Band bottom of a rectangular array of quantum dots with plane group p2mm

A particle in the infinite continuum has H = −∇²/(4π²) + V. The cell is spanned by perpendicular vectors of lengths 1 and 1.5. With centres in fractional coordinates, V = −2 in squares of side 0.22 (parallel to the axes) centred at (0.2, 0.2), (0.2, 0.8), (0.8, 0.2) and (0.8, 0.8); V = −4 in a square of side 0.14 (parallel to the axes) centred at (1/2, 1/2); and V = 0 elsewhere. Bound its least energy E₀.

Bounds are rounded outwards (lower ones down, upper ones up), and each term in a sum's upper bound is rounded up. Percentage widths come from the printed numbers.

The squares fill f = 4×0.22²/1.5 ≈ 0.12907 and 0.14²/1.5 ≈ 0.01307 of the cell. So ⟨V⟩ ≈ −0.3104, its variance is σ² ≈ 0.6290, and −4 ≤ E₀ ≤ −0.310. Wave vectors are listed in the reciprocal basis, so exp(2πi G·r) is periodic for integers G = (h, j), and |G|² = h² + (4/9)j². The ground state is periodic, and every wave but the constant has kinetic energy t = |G|² ≥ 4/9. Temple's bound fails, since 4/9 − 4 doesn't exceed ⟨V⟩. Capping all those t at 4/9 lowers H to 4/9 + V minus 4/9 times the projector on the constant. So E is a lower bound if 4/9 + V − E is positive, with harmonic mean at least 4/9. At E = −3.563 that mean is 1/(0.12907/(4/9 + 1.563) + 0.01307/(4/9 − 0.437) + 0.85786/(4/9 + 3.563)) ≈ 0.4916.

The Fourier coefficients are V(G) = Σ V f F S, where F is the product of sin x/x at x = π × side × each Cartesian component of G, and S is the mean of exp(−2πi G·r) over the centres. Let w sum |V(G)|² over a set of equivalent G, so that by Parseval the w total σ². Off the constant, H ≥ t − 4, so by the Schur complement any E below −32/9 with Σ w/(t − 4 − E) ≤ ⟨V⟩ − E is a lower bound. Try E = −3.556, with F and w calculated from unrounded values:

G | count | t | F | S | w | w/(t − 0.444) ≤
(0, 1) | 2 | 4/9 | 0.965, 0.986 | 0.309, −1 | 0.0012958 | 2.9156
(1, 0) | 2 | 1 | 0.922, 0.968 | 0.309, −1 | 0.001055 | 0.0019
(1, 1) | 4 | 13/9 | 0.890, 0.954 | 0.095, 1 | 0.02063 | 0.0207
(0, 2) | 2 | 16/9 | 0.864, 0.944 | −0.809, 1 | 0.03442 | 0.0259
(1, 2) | 4 | 25/9 | 0.797, 0.914 | −0.25, −1 | 0.03936 | 0.0169
(2, 0) | 2 | 4 | 0.711, 0.876 | −0.809, 1 | 0.0211 | 0.0060
(0, 3) | 2 | 4 | 0.711, 0.876 | −0.809, −1 | 0.07541 | 0.0213
(2, 1) | 4 | 40/9 | 0.686, 0.863 | −0.25, −1 | 0.03196 | 0.0080

The remaining 0.404, or 64% of σ², has t ≥ 5 and adds at most 0.0887. The total, 3.1050, is under ⟨V⟩ − E ≥ 3.2455, so E₀ ≥ −3.556, which beats −3.563.

Now keep all waves below t = Λ, and write [g] for a function's matrix in them. Schur's bound subtracts ([V²] − [V]²)/(Λ − 4 − E) from [V]. Capping the kinetic energy at Λ replaces [V] by [1/(Λ + V − E)]⁻¹ − Λ + E, since a positive g is at least [1/g]⁻¹. Either way, E is a lower bound if t plus that matrix has no eigenvalue below E.

waves | Λ | Ritz (upper) | Schur | capped | width/(⟨V⟩ − E₀) | time
1 | 4/9 | −0.31 | −3.74 | −3.57 | 2204% | 6 ms
9 | 16/9 | −0.32 | −2.74 | −2.36 | 1379% | 7 ms
27 | 52/9 | −0.40 | −0.79 | −0.61 | 142% | 7 ms
65 | 136/9 | −0.447 | −0.483 | −0.476 | 20% | 12 ms
199 | 388/9 | −0.4568 | −0.4623 | −0.4620 | 3.5% | 73 ms
599 | 128 | −0.45833 | −0.45932 | −0.45930 | 0.66% | 0.8 s

So −0.45930 ≤ E₀ ≤ −0.45833. The table's percentages take ⟨V⟩ − E₀ as 0.14793. From 65 waves on, the width falls about as Λ^−1.6. The Ritz state has kinetic energy 0.18, and 26% and 3.2% of its weight in the two sets of squares, which fill 13% and 1.3%.

Second-order perturbation theory has Σw/t ≈ 0.0029 + 0.0011 + 0.0143 + 0.0194 + 0.0142 + 0.0053 + 0.0189 + 0.0072, plus at most 0.0808. Its energy, in [−0.475, −0.393], isn't placed on either side of E₀ by these bounds.

At other strengths:

V scaled by | ⟨V⟩ | capped, one wave | E₀ from 199 waves
−1 | 0.310 | 0.053 | [0.2207, 0.2226]
0.25 | −0.078 | −0.567 | [−0.0854, −0.0851]
1 | −0.310 | −3.563 | [−0.4620, −0.4568]
4 | −1.242 | −15.562 | [−6.74, −6.28]